Necessary and sufficient conditions for the well (1 + r²)e^(−r²) to bind in two dimensions

In the continuum in two dimensions, H = −∇² − g v(r) (ħ = 1, mass ½), with v(r) = (1 + r²)e^(−r²). For angular momenta m = 1, 2, 3, 5, 6, 7 and 12, bound the coupling at which the first bound state appears.

Bounds and their coefficients are rounded outwards (lower bounds down, sufficient couplings up). The table of lower bounds and the errors come from the printed numbers.

With t = ln r and λ = m, a sector binds exactly when some w(t), which stands for the radial function, has ∫(w′² + λ²w²) dt < g∫q w² dt, where q = r²v. Hölder's inequality and the sharp Sobolev inequality on the line then require g^p I(p) ≥ C(2λ)^(2p−1), with I(p) = ∫q^p dt and C = p^p Γ(p)²/((p − 1)^(p−1) Γ(2p)) (Glaser–Martin–Grosse–Thirring). p = 1 is Bargmann's condition.

I(1) = ∫ r(1 + r²)e^(−r²) dr = 1, so g ≥ 2λ
I(5/4) = ∫ r^(3/2) (1 + r²)^(5/4) e^(−5r²/4) dr ≈ 0.838234, so g ≥ 2.9694λ^(6/5)
I(3/2) = ∫ r²(1 + r²)^(3/2) e^(−3r²/2) dr ≈ 0.721964, so g ≥ 3.1732λ^(4/3)
I(2) = ∫ r³(1 + r²)²e^(−2r²) dr = 9/16 = 0.5625, so g ≥ 3.0792λ^(3/2)
I(3) = ∫ r⁵(1 + r²)³e^(−3r²) dr = 92/243 ≈ 0.378601, so g ≥ 2.6692λ^(5/3)
I(4) = ∫ r⁷(1 + r²)⁴e^(−4r²) dr = 2235/8192 ≈ 0.272827, so g ≥ 2.3742λ^(7/4)
I(6) = ∫ r¹¹(1 + r²)⁶e^(−6r²) dr = 16345/104976 ≈ 0.155702, so g ≥ 2.0341λ^(11/6)
p → ∞ is Hardy's bound. q peaks at r ≈ 1.27, where dq/dr = 2r(1 + r² − r⁴)e^(−r²) vanishes, and q ≤ 0.83997 gives g ≥ 1.1905λ².

The resulting lower bounds on g are:
m | p = 1 | 5/4 | 3/2 | 2 | 3 | 4 | 6 | ∞
1 | 2.00 | 2.96 | 3.173 | 3.07 | 2.66 | 2.37 | 2.03 | 1.19
2 | 4.00 | 6.82 | 7.99 | 8.70 | 8.47 | 7.98 | 7.24 | 4.76
3 | 6.00 | 11.0 | 13.7 | 15.99 | 16.65 | 16.23 | 15.2 | 10.7
5 | 10.0 | 20.4 | 27.1 | 34.4 | 39.02 | 39.69 | 38.88 | 29.7
6 | 12.0 | 25.4 | 34.5 | 45.2 | 52.8 | 54.61 | 54.32 | 42.8
7 | 14.0 | 30.6 | 42.4 | 57.0 | 68.3 | 71.52 | 72.06 | 58.3
12 | 24.0 | 58.5 | 87.1 | 127 | 167 | 183 | 193.5 | 171

Any trial w gives a sufficient coupling, the left side's integral over the right's. Calogero's has a kink at r = R, and the Sobolev optimizers are smooth.
m = 1: min(r/R, R/r) with R = 1.2 gives 2/0.51825, or 3.86. √sech(2 ln(r/1.1)) gives (3π/4)/0.729039, or 3.232.
m = 2: min(r/R, R/r)² with R = 1.2 gives 4/0.33999, or 11.77. sech(2 ln(r/1.2)) gives (16/3)/0.601231, or 8.871.
m = 3: min(r/R, R/r)³ with R = 1.2 gives 6/0.24892, or 24.2. sech²(3 ln(r/1.2)/2) gives (48/5)/0.569377, or 16.861.
m = 5: min(r/R, R/r)⁵ with R = 1.2 gives 10/0.15929, or 62.8. sech³(5 ln(r/1.2)/3) gives (128/7)/0.458503, or 39.882.
m = 6: min(r/R, R/r)⁶ with R = 1.2 gives 12/0.13446, or 89.3. sech³(2 ln(r/1.2)) gives (768/35)/0.398334, or 55.09.
m = 7: min(r/R, R/r)⁷ with R = 1.2 gives 14/0.11618, or 120.6. sech⁵(7 ln(r/1.2)/5) gives (1024/33)/0.427140, or 72.65.
m = 12: min(r/R, R/r)¹² with R = 1.3 gives 24/0.069215, or 347. sech⁸(3 ln(r/1.2)/2) gives (786432/12155)/0.330140, or 195.98.

A validated node count gives the true thresholds, and relative errors are measured from the middle of its interval. The table has them for the better upper bound and for the best finite p above. Its last columns share out the latter's loss, unless that is negligible, between the two inequalities, in the true state (uncertified).
m | between | upper bound's error | p | its error | Hölder's share | Sobolev's
1 | 3.2185 and 3.2186 | 0.42% | 3/2 | 1.4% | 79% | 21%
2 | 8.8173 and 8.8174 | 0.61% | 2 | 1.3% | 75% | 25%
3 | 16.7829 and 16.7830 | 0.47% | 3 | 0.79% | 72% | 28%
5 | 39.8293 and 39.8294 | 0.13% | 4 | 0.35% | 74% | 26%
6 | 54.916 and 54.917 | 0.32% | 4 | 0.56% | 67% | 33%
7 | 72.381 and 72.382 | 0.37% | 6 | 0.44% | 59% | 41%
12 | 195.401 and 195.402 | 0.30% | 6 | 0.97% | 57% | 43%